Moment hierarchy for the spin-1/2 Heisenberg model on the frustrated bilayer triangular lattice, J = (1, 1, −0.4)

Spins 1/2 sit on the infinite frustrated bilayer triangular lattice. Its 2D cell has two sites (A1, A2), and A1(1,0) is A1 shifted by (1,0) cells. Each cell's 13 bonds form three symmetry classes:
class 1, J₁ = 1: A1–A1(1,0), A1–A1(0,1), A1–A1(1,−1), A2–A2(1,0), A2–A2(0,1), A2–A2(1,−1) (in a layer, making separate nets)
class 2, J₂ = 1: A1–A2 (rungs, making dimers)
class 3, J₃ = −0.4: A1–A2(1,0), A1–A2(−1,0), A1–A2(0,1), A1–A2(0,−1), A1–A2(1,−1), A1–A2(−1,1) (diagonals between the layers, making a connected net)
H = Σ J Sᵢ·Sⱼ counts each bond once, with ħ = 1. Bound the ground-state energy per site, e.

Bounds and proved ranges are rounded outwards (lower ends down, upper ends up), and a tiny safety margin can shift even round values. Gaps and percentages come from the printed numbers.

Let c₁, c₂, c₃ be the means of ⟨S·S⟩ over each class. Then e = 3c₁ + 0.5 c₂ − 1.2 c₃. Adding angular momenta shows −c₃ ≥ −1/4 on a bond and 6c₁ + c₂ ≥ −9/4 on a seven-arm star (A1, A2, A1(1,0), A1(−1,0), A1(0,1), A1(0,−1), A1(1,−1), A1(−1,1)). Multiplying by 1.2 and 0.5 and summing gives e ≥ −1.4250.

Any state bounds e from above. These repeat a unit along the given cell vectors, perhaps with commuting or disjoint gates on top, so that interval arithmetic can evaluate them on the infinite lattice.
optimized unit | repeated by | e ≤
six unentangled spins | (1,1) (1,−2) | −0.65 + 10⁻⁶
six spins with 39 commuting gates exp(−iθSᶻSᶻ), one a bond, in local axes | (1,1) (1,−2) | −0.7670
one 16-site and one 8-site cluster | (3,0) (2,−4) | −0.7413
one 12-site cluster joined by three 4-site gates | (3,−3) (1,1) | −0.7770

The matrix ⟨P†Q⟩ over any list of operators is positive semidefinite in every state. A ground state averaged over symmetries keeps its energy, so entries can be equated under translations and 24 point operations, and many vanish or coincide by spin symmetries and time reversal. Optimizing over the remaining entries, or moments, is a semidefinite program, whose dual certificate is verified in interval arithmetic. The list is centred on A1, with 1 included, and reach is the sum of an operator's sites' distances from the centre, in bonds. For example, with A1, A1(1,0), A2 as sites 0 to 2, the matrix's real part, summed over components, includes
P \ Q | S₀ | S₁ | S₂ | iS₀×S₁ | iS₀×S₂
S₀ | 3/4 | c₁ | c₂ | −c₁ | −c₂
S₁ | c₁ | 3/4 | c₃ | c₁ | 0
S₂ | c₂ | c₃ | 3/4 | 0 | c₂
iS₀×S₁ | −c₁ | c₁ | 0 | 3/8 − (1/2)c₁ | (1/2)c₃
iS₀×S₂ | −c₂ | 0 | c₂ | (1/2)c₃ | 3/8 − (1/2)c₂

rung | operators added (how many) | moments | e ≥ | relative gap to −0.7770 | uncertified c₁, c₂, c₃ | seconds
1 | Sᵢ to reach 1 (14) | 7 | −1.9501 | 151% | −0.38, −0.75, 0.38 | <0.1
2 | Sᵢ to reach 3 (74) | 31 | −1.9501 | 151% | −0.38, −0.75, 0.38 | <0.1
3 | Sᵢ·Sⱼ on bonds to reach 4 (187) | 238 | −1.0018 | 29% | −0.21, −0.45, 0.13 | 0.8
4 | Sᵢ×Sⱼ on bonds to reach 3 (127) | 473 | −0.8960 | 15% | −0.18, −0.40, 0.13 | 2
5 | rank-2 SᵢSⱼ on bonds to reach 4 (187) | 620 | −0.8960 | 15% | −0.18, −0.40, 0.13 | 3
6 | products of spins two steps apart to reach 2 (180) | 1335 | −0.8741 | 12% | −0.18, −0.41, 0.12 | 8
7 | Sᵢ to reach 6 (254); Sᵢ·Sⱼ on bonds to reach 6 (397); Sᵢ×Sⱼ on bonds to reach 4 (187); rank-2 SᵢSⱼ on bonds to reach 6 (397) | 2987 | −0.8648 | 11% | −0.17, −0.40, 0.12 | 72
Rank 2 is the symmetric traceless part of the tensor product, and pairs two steps apart get all three products. The levels of a bond require −c₃ ≥ −0.25, but rungs 1 and 2 have −0.38 and −0.38. Rung 3 has −0.13.

Starting from rung 6's −0.8741, each group of operators is either dropped or extended by one shell, and the extensions' gains were used to choose rung 7:
operators | e ≥ if dropped | next reach (how many) | moments | e ≥ if extended
Sᵢ | −0.9025 | 4 (122) | 1353 | −0.8697
Sᵢ·Sⱼ on bonds | −0.8742 | 5 (307) | 1639 | −0.8741
Sᵢ×Sⱼ on bonds | −0.9003 | 4 (187) | 1335 | −0.8725
rank-2 SᵢSⱼ on bonds | −0.8741 | 5 (307) | 2243 | −0.8741
products of spins two steps apart | −0.8960 | 3 (540) | 2156 | −0.8734
Dropping Sᵢ costs most, 0.0284 or 29% of that rung's gap. Of the extensions that were run, that of Sᵢ gains most, 0.0044 or 4.5% of that rung's gap. Adding Sᵢ·Sⱼ on bonds gained 0.9483 at first, but only 0.0001 of that is lost by dropping them now.

Rung 7 raises the −1.4250 worked out above to −0.8648, with a separate certificate that isn't printed. So −0.8648 ≤ e ≤ −0.7770, which is 0.1270 to 0.2148 below the unentangled state's −0.65. Diagonalizing 18 sites with periods (3,0) (0,3) gives an uncertified −0.8563. Minimizing and maximizing a mean under rung 6 and e ≤ −0.7770 bounds it too.
symmetry-averaged mean | rung 7, uncertified | best trial state | proved range
c₁ | −0.173 | −0.150 | −0.201 to −0.116
c₂ | −0.404 | −0.387 | −0.622 to −0.159
c₃ | 0.119 | 0.111 | 0.064 to 0.142
S·S on A1–A1(1,1) (2 steps) | 0.166 | not run | ≥ −0.028
S·S on A1–A1(2,0) (2 steps) | −0.053 | not run | −0.165 to 0.168
S·S on A1–A1(2,1) (3 steps) | −0.086 | not run | −0.186 to 0.091
S·S on A1–A2(2,1) (3 steps) | 0.084 | not run | not run
S·S on A1–A1(2,2) (4 steps) | 0.151 | not run | not run

At other values of J₂, rung 6 and a state with commuting gates, its repeating unit and angles chosen afresh for each row, give these bounds, beside the rung's uncertified means:
J₂ | e ≥ | e ≤ | relative gap | c₁ | c₂ | c₃ | S·S on A1–A1(1,1)
0.25 | −0.7428 | −0.6532 | 14% | −0.19 | −0.29 | 0.11 | 0.19
0.5 | −0.7818 | −0.6877 | 14% | −0.19 | −0.33 | 0.12 | 0.19
0.75 | −0.8256 | −0.7256 | 14% | −0.18 | −0.37 | 0.12 | 0.18
1.25 | −0.9269 | −0.8118 | 14% | −0.17 | −0.44 | 0.12 | 0.16
1.5 | −0.9840 | −0.8602 | 14% | −0.16 | −0.47 | 0.12 | 0.15
2 | −1.1097 | −0.9670 | 15% | −0.15 | −0.53 | 0.11 | 0.12